Forces and potentials from energy bounds for ¹Σg⁺, ³Σu⁺ and ¹Σu⁺ in H₇⁵⁺ (line, R = 1.25 bohr)

Two electrons move in the continuum around fixed nuclei: H(1), H(2), H(3), H(4), H(5), H(6) and H(7) lie on a line in that order, with spacing R, where R = 1.25. In atomic units Ĥ = h₁ + h₂ + 1/r₁₂, with h = −∇²/2 − 1/r_H(1) − 1/r_H(2) − 1/r_H(3) − 1/r_H(4) − 1/r_H(5) − 1/r_H(6) − 1/r_H(7). Energies omit the nuclear repulsion, 6·1/1.25 + 5·1/2.5 + 4·1/3.75 + 3·1/5 + 2·1/6.25 + 1/7.5 = 8.92. The point group is D∞h, of whose rotations about the z axis only multiples of 45° are used to sort the states. In each of the sectors ¹Σg⁺ (totally symmetric), ³Σu⁺ (transforming like z) and ¹Σu⁺, the levels are E₀ ≤ E₁ ≤ …, with each multiplet counted once. What does an enclosure of E₀ prove about the exact state?

Bounds are rounded outwards (lower ones and ρ down, upper ones up), and the factor 2λ + 2c − s is rounded up. Relative widths come from the printed numbers.

Certified lower bounds on the levels of h include −3.449 (1σg), −3.131 (1σu), −2.773 (2σg) and −2.374 (2σu). Their sums bound the levels of Ĥ, as the repulsion is positive. Bazley's projection, 1/r₁₂ ≥ (Q r₁₂ Q)⁻¹ with Q spanned by the pairs of 26 orbitals, restores part of it:

sector | some low configurations without repulsion | Bazley's E₀ ≥ | Bazley's E₁ ≥
¹Σg⁺ | (1σg)² −6.898, (1σu)² −6.262, 1σg 2σg −6.222 | −6.332 | −5.833
³Σu⁺ | 1σg 1σu −6.580, 1σu 2σg −5.904, 1σg 2σu −5.823 | −6.226 | −5.582
¹Σu⁺ | 1σg 1σu −6.580, 1σu 2σg −5.904, 1σg 2σu −5.823 | −5.990 | −5.444

A normalized ψ of K correlated Gaussians has λ = ⟨Ĥ⟩ and r = (Ĥ − λ)ψ. Even with half its kinetic energy, h is certified to stay above −4.7. So with T the electrons' kinetic energy and any s > 0, Ĥ + c ≥ (T + s)/2 for c = 9.4 + s/2. Given ρ ≤ E₁ and μ ≥ ⟨r|(Ĥ + c)⁻¹|r⟩, the weighted Temple inequality bounds λ − E₀ by ε = μ(ρ + c)/(ρ − λ). Where Bazley's bound on E₀ is closer, ε is the distance to that. The part χ of ψ orthogonal to the exact state lies above ρ and has ⟨χ|Ĥ − E₀|χ⟩ ≤ ε, so ‖χ‖² ≤ b = ε/(ρ − λ) and ⟨χ|T|χ⟩ ≤ τ = 2ε + (2λ + 2c − s)b. By hydrogen's inequality ⟨χ|1/r|χ⟩ ≤ ‖χ‖‖∇χ‖, its 1/r₁₂ is at most √(bτ), and its Σ1/r over both electrons twice that. For an operator A ≥ 0, √⟨A⟩ obeys the triangle inequality, so the exact mean lies between the two values (√⟨ψ|A|ψ⟩ ± √⟨χ|A|χ⟩)², once the larger is divided by 1 − b. Each step is rounded outwards, with μ covering the rounding of λ, and each ± has one more unit in its last digit for the rounding of the root before it.

¹Σg⁺ has ρ = −5.833, s = 2 and c = 10.4. Some smaller bases give:

K | λ | μ | ε | b | τ | √(T in ψ) ± √τ | exact T
32 | −6.3145 | 0.00637 | 0.0175 | 0.0364 | 0.260 | 1.307 ± 0.511 | [0.6, 3.5]
64 | −6.3167 | 0.00114 | 0.0108 | 0.0224 | 0.160 | 1.308 ± 0.401 | [0.8, 3.0]
128 | −6.31714 | 0.000138 | 0.00131 | 0.00271 | 0.0194 | 1.308 ± 0.141 | [1.36, 2.11]

At K = 256 (82 s), λ = −6.317196 and μ = 1.25×10⁻⁵. Rounding up, ε = 0.000118, b = 0.000118/0.484196 = 0.000244, τ = 2·0.000118 + 6.17·0.000244 = 0.00175 and √(bτ) = 0.000654.

A | mean in ψ | its root ± √(bound in χ) | exact mean | relative width
T | 1.71177 | 1.3083 ± 0.0420 | [1.60, 1.83] | 13%
1/r₁₂ | 0.45310 | 0.6731 ± 0.0257 | [0.419, 0.489] | 15%
Σ1/r_H(1) | 0.66927 | 0.8181 ± 0.0363 | [0.61, 0.74] | 19%
Σ1/r_H(2) | 1.13519 | 1.0655 ± 0.0363 | [1.05, 1.22] | 15%
Σ1/r_H(3) | 1.58978 | 1.2609 ± 0.0363 | [1.49, 1.69] | 13%
Σ1/r_H(4) | 1.69358 | 1.3014 ± 0.0363 | [1.60, 1.79] | 11%

³Σu⁺ has ρ = −5.582, s = 2 and c = 10.4. Some smaller bases give:

K | λ | μ | ε | b | τ | √(T in ψ) ± √τ | exact T
32 | −6.2198 | 0.00465 | 0.0062 | 0.00973 | 0.0744 | 1.375 ± 0.274 | [1.2, 2.8]
64 | −6.22153 | 0.000824 | 0.00447 | 0.00699 | 0.0534 | 1.376 ± 0.233 | [1.3, 2.7]
128 | −6.221817 | 9.28×10⁻⁵ | 0.000699 | 0.00110 | 0.00840 | 1.3757 ± 0.0918 | [1.64, 2.16]

At K = 256 (91 s), λ = −6.2218484 and μ = 8.53×10⁻⁶. Rounding up, ε = 0.0000643, b = 0.0000643/0.6398484 = 0.000101, τ = 2·0.0000643 + 6.36·0.000101 = 0.000771 and √(bτ) = 0.000280.

A | mean in ψ | its root ± √(bound in χ) | exact mean | relative width
T | 1.89266 | 1.3757 ± 0.0279 | [1.81, 1.98] | 9.0%
1/r₁₂ | 0.33149 | 0.5758 ± 0.0169 | [0.312, 0.352] | 12%
Σ1/r_H(1) | 0.73036 | 0.8546 ± 0.0238 | [0.690, 0.772] | 11%
Σ1/r_H(2) | 1.24680 | 1.1166 ± 0.0238 | [1.19, 1.31] | 9.6%
Σ1/r_H(3) | 1.52767 | 1.2360 ± 0.0238 | [1.46, 1.59] | 8.5%
Σ1/r_H(4) | 1.43634 | 1.1985 ± 0.0238 | [1.37, 1.50] | 9.1%

¹Σu⁺ has ρ = −5.444, s = 2 and c = 10.4. Some smaller bases give:

K | λ | μ | ε | b | τ | √(T in ψ) ± √τ | exact T
32 | −5.9656 | 0.00831 | 0.0244 | 0.0468 | 0.371 | 1.364 ± 0.611 | [0.5, 4.1]
64 | −5.9685 | 0.00144 | 0.0137 | 0.0262 | 0.208 | 1.366 ± 0.458 | [0.8, 3.5]
128 | −5.96908 | 0.000180 | 0.00170 | 0.00324 | 0.0257 | 1.366 ± 0.162 | [1.44, 2.35]

At K = 256 (100 s), λ = −5.969143 and μ = 1.75×10⁻⁵. Rounding up, ε = 0.000166, b = 0.000166/0.525143 = 0.000317, τ = 2·0.000166 + 6.87·0.000317 = 0.00251 and √(bτ) = 0.000893.

A | mean in ψ | its root ± √(bound in χ) | exact mean | relative width
T | 1.86563 | 1.3659 ± 0.0502 | [1.73, 2.01] | 15%
1/r₁₂ | 0.49033 | 0.7002 ± 0.0300 | [0.449, 0.534] | 17%
Σ1/r_H(1) | 0.75512 | 0.8690 ± 0.0424 | [0.68, 0.84] | 21%
Σ1/r_H(2) | 1.16886 | 1.0811 ± 0.0424 | [1.07, 1.27] | 17%
Σ1/r_H(3) | 1.41657 | 1.1902 ± 0.0424 | [1.31, 1.52] | 15%
Σ1/r_H(4) | 1.64401 | 1.2822 ± 0.0424 | [1.53, 1.76] | 14%

The total energy E is E₀ ∈ [λ − ε, λ] plus the centres' own 8.92. The virial theorem gives the force on a uniform stretch, −R dE/dR = E + ⟨T⟩:

state | E | E + ⟨T⟩ | dE/dR | the frame tends to
¹Σg⁺ | [2.6026, 2.6029] | [4.2026, 4.4329] | [−3.55, −3.36] | expand
³Σu⁺ | [2.6980, 2.6982] | [4.5080, 4.6782] | [−3.75, −3.60] | expand
¹Σu⁺ | [2.9506, 2.9509] | [4.6806, 4.9609] | [−3.97, −3.74] | expand

The exact means are ordered (with overlapping ones in braces) as follows.
T: {¹Σg⁺, ¹Σu⁺, ³Σu⁺}
1/r₁₂: ³Σu⁺ < {¹Σg⁺, ¹Σu⁺}
Σ1/r_H(1): {¹Σg⁺, ¹Σu⁺, ³Σu⁺}
Σ1/r_H(2): {¹Σg⁺, ¹Σu⁺, ³Σu⁺}
Σ1/r_H(3): {¹Σu⁺, ³Σu⁺, ¹Σg⁺}
Σ1/r_H(4): ³Σu⁺ < {¹Σu⁺, ¹Σg⁺}